84 electrons with spin and two valleys in a two-dimensional parabolic dot

N = 84 electrons with spin and two valleys have H = Σ½(pᵢ² + rᵢ²) + ΣV(rᵢⱼ) on ℝ², in oscillator units, with V = 2/r for each of 3486 pair distances r. E is the ground-state energy.

Bounds are rounded outwards (lower ones down, upper ones up). Gaps come from the printed numbers.

Filling shells gives 4 × 1 + 8 × 2 + 12 × 3 + 16 × 4 + 20 × 5 + 24 × 6 = 364 for V = 0, of which 363 is internal. Keeping fractions x of the internal kinetic energy and y of the trap leaves 363√(xy).

Tangent: convexity in r² gives 1/r ≥ 3/(2 × 5.65) − r²/(2 × 5.65³). Over 3486 pairs that uses 84 × 2/5.65³ = 0.93146 of the trap, so E ≥ 1 + 363√0.06854 + 10458/5.65, at least 1947.00.

Pairs: give them 0.5 of the kinetic energy and 0.96 of the trap, as 1p²/84 + 0.96r²/168 + 2/r each. Its levels are certified to be at least 0.5506 if even and 0.5509 if odd, and the Young diagram [4²¹] allows the most even pairs, (3486 − 714)/2 = 1386. So E ≥ 1 + 363√(0.5 × 0.04) + 1386 × 0.5506 + 2100 × 0.5509 ≥ 1972.35. Giving them everything, as Hall and Post do, yields 1969.48.

Onsager: centre a countercharge 84 on the centre of mass, ρ = 0, with surface density ∝ √(7.45² − ρ²). In the plane its potential is at least 63π(1 − ρ²/111.005)/7.45, and its self-energy is 2116.8π/7.45. Spreading each electron on a sphere of radius 7.45/√252 costs at most √252/7.45. As field energy is positive, ΣV + 0.95731 × ½Σρᵢ² ≥ 2 × (1338.951 − 178.988) up to rounding, so E ≥ 1 + 363√0.04269 + 2319.926, at least 2395.92.

From above, take the closed-shell determinant at internal frequency Ω. By relative quanta q, with 1/r in units of √(πΩ/2):
q | pairs | ⟨1/r⟩ | product
0 | 37485/128 | 1 | 292.852
1 | 41685/64 | 1/2 | 325.664
2 | 54243/128 | 1/2 | 211.887
3 | 10605/16 | 3/8 | 248.555
4 | 22365/64 | 3/8 | 131.045
5 | 15015/32 | 5/16 | 146.631
6 | 13671/64 | 5/16 | 66.753
7 | 3885/16 | 35/128 | 66.394
8 | 11529/128 | 35/128 | 24.629
9 | 4725/64 | 63/256 | 18.169
10 | 2079/128 | 63/256 | 3.997
The sum is 1536.576, so the energy is 1 + 181.5(Ω + 1/Ω) + 3851.625√Ω, and Ω = 0.2 gives E ≤ 2667.30.

Relative to the shift 2667.30 − 364, the gaps are 31% for the tangent, 30% for pairs and 12% for Onsager, so 2395.92 ≤ E ≤ 2667.30.

For other N:
N | free | tangent point | tangent bound | radius | Onsager | Ω | upper
42 | 130 | 4.55 | 611.13 | 5.95 | 712.48 | 0.23 | 831.75
83 | 358 | 5.65 | 1908.64 | 7.45 | 2346.94 | 0.2 | 2614.47
85 | 371 | 5.7 | 1985.92 | 7.5 | 2445.98 | 0.2 | 2721.15
168 | 1032 | 7.1 | 6183.41 | 9.35 | 7912.04 | 0.18 | 8530.44